Zero-point isotope shift between ²⁰⁵Tl²⁰³Tl and ²⁰⁵Tl₂

The ³Π state of ²⁰⁵Tl²⁰³Tl, not rotating and with electron spin ignored, is modelled in cm⁻¹ on the whole line by

H = −0.1523372 d²/dx² + V, V = 9210y² − 700y³ + 1200y⁴ − 200y⁵, y = 1 − e⁻ˣ < 1.

Here x = 0.96(r − 3.181) for a bond length r in Å, and the reduced mass 101.9842 u gives the kinetic coefficient K = 0.1523372. V was fitted to B3LYP/def2-TZVPP energies from 2.91 to 3.58 Å (rms error 0.2 cm⁻¹ about its unrounded minimum) and made to keep a single well outside that range; the rounded numbers define H.

For ²⁰⁵Tl₂ (reduced mass 102.4872 u) V is the same and K = 0.1515896. With E(K) the lowest eigenvalue, bound Δ = E(0.1523372) − E(0.1515896), and the rms spread of r in ²⁰⁵Tl²⁰³Tl. All claims are about this model, not about experiment.

Bounds, including derived ones and any figure marked "at least", are rounded outwards (lower ones down, upper ones up). Percentages of Δ come from the printed bounds, and ⟨V⟩ is the printed upper bound less the kinetic energy.

Sturm's theorem gives V ≥ 9105(y − 5×10⁻⁵)² − 0.002, a Morse curve, so at each K used below

E(K) ≥ 0.99995√(9105K) − K/4 − 0.002.

This is 37.200 for ²⁰⁵Tl²⁰³Tl and 37.109 for ²⁰⁵Tl₂. The state exp(−px − be⁻ˣ) has kinetic energy Kp/2. For ²⁰⁵Tl²⁰³Tl, p = 245.44 and b = 246 give 18.694821 and ⟨V⟩ ≈ 18.735550, so E ≤ 37.430371, with energy variance 0.02771. For ²⁰⁵Tl₂, p = 246.14 and b = 246.7 give 18.656132 and ⟨V⟩ ≈ 18.682343, so E ≤ 37.338475, with energy variance 0.02676. From V ≥ 9100y², the next levels are at least 111.35 and 111.08. Temple's inequality subtracts 0.02771/73.920 and 0.02676/73.742, leaving the lower bounds 37.429995 and 37.338112.

Subtracting gives −0.14 ≤ Δ ≤ 0.33 with the Morse bound, which does not even fix the sign. But H is linear in K, so E(K) is concave, and the slope Δ/0.0007476 lies between those of chords reaching a distance h further out on either side, to fictitious masses. Errors in E are then multiplied by 0.0007476/h, while curvature costs more as h grows. With h = 0.02, the Morse formula gives E(0.1723372) ≥ 39.565 and E(0.1315896) ≥ 34.577, so

(39.565 − 37.430371)/0.02 ≤ Δ/0.0007476 ≤ (37.338475 − 34.577)/0.02, or 0.079 ≤ Δ ≤ 0.104.

The table repeats this with three grades of bound on E, each also calculated at the fictitious masses. The last multiplies the trial state by a sextic in y (5 ms per mass), which gives [37.43025124, 37.43025125] and [37.33835876, 37.33835877] for the two real ones.

Δ from | Morse | Temple | Temple, 7 functions
subtraction | [−0.14, 0.33] | [0.09152, 0.09226] | [0.09189247, 0.09189249]
h = 0.08 | [0.079, 0.111] | [0.082, 0.110] | [0.082, 0.110]
h = 0.02 | [0.079, 0.104] | [0.0889, 0.0953] | [0.0889, 0.0953]
h = 0.006 | [0.061, 0.121] | [0.0908, 0.0930] | [0.0908, 0.0930]
h = 0.002 | [0.00, 0.18] | [0.0913, 0.0925] | [0.09147, 0.09232]
h = 0.0003 | [−0.5, 0.7] | [0.0908, 0.0930] | [0.09173, 0.09206]

With the Morse bound, chords at h = 0.02 narrow the width from 511% of Δ to 27%. With Temple's, subtraction (0.81% of Δ) beats the best chords (1.3%, at h = 0.002). With 7 functions, subtraction (2.2×10⁻⁵% of Δ) beats the best chords (0.36%, at h = 0.0003). The table's best ends give 0.09189247 ≤ Δ ≤ 0.09189249 cm⁻¹. The harmonic rule √9210·(√0.1523372 − √0.1515896) = 0.0920238 is too high by at least 0.00013; less the Morse term 0.0007476/4 it is 0.0918369, too low by at least 5.5×10⁻⁵.

The slope dE/dK is ⟨−d²/dx²⟩. Chords to K = 0.1523372 ± 0.0002, with 11 functions, put it between 122.725 and 122.806, so Heisenberg's inequality gives Var x ≥ 1/(4·122.806). In the other direction, the sum rule Σₙ(Eₙ − E₀)|x₀ₙ|² = 0.1523372 gives Var x ≤ 0.1523372/(E₁ − E₀). From V ≥ 9100y², E₂ ≥ 185, and Lehmann's method with 10 functions proves E₁ − E₀ ≥ 74.6306. Dividing by the scale 0.96 Å⁻¹, the rms spread of r in ²⁰⁵Tl²⁰³Tl lies in [4.6999, 4.7063] pm. A grid solution has 4.7035 pm, with 0.24% of the sum rule beyond n = 1 (both uncertified). The harmonic value 4.69732 pm is too low by at least 0.0025 pm.

Gaps and ratios use the printed bounds unless stated. Intermediate decimals and uncertified values are each rounded from full precision.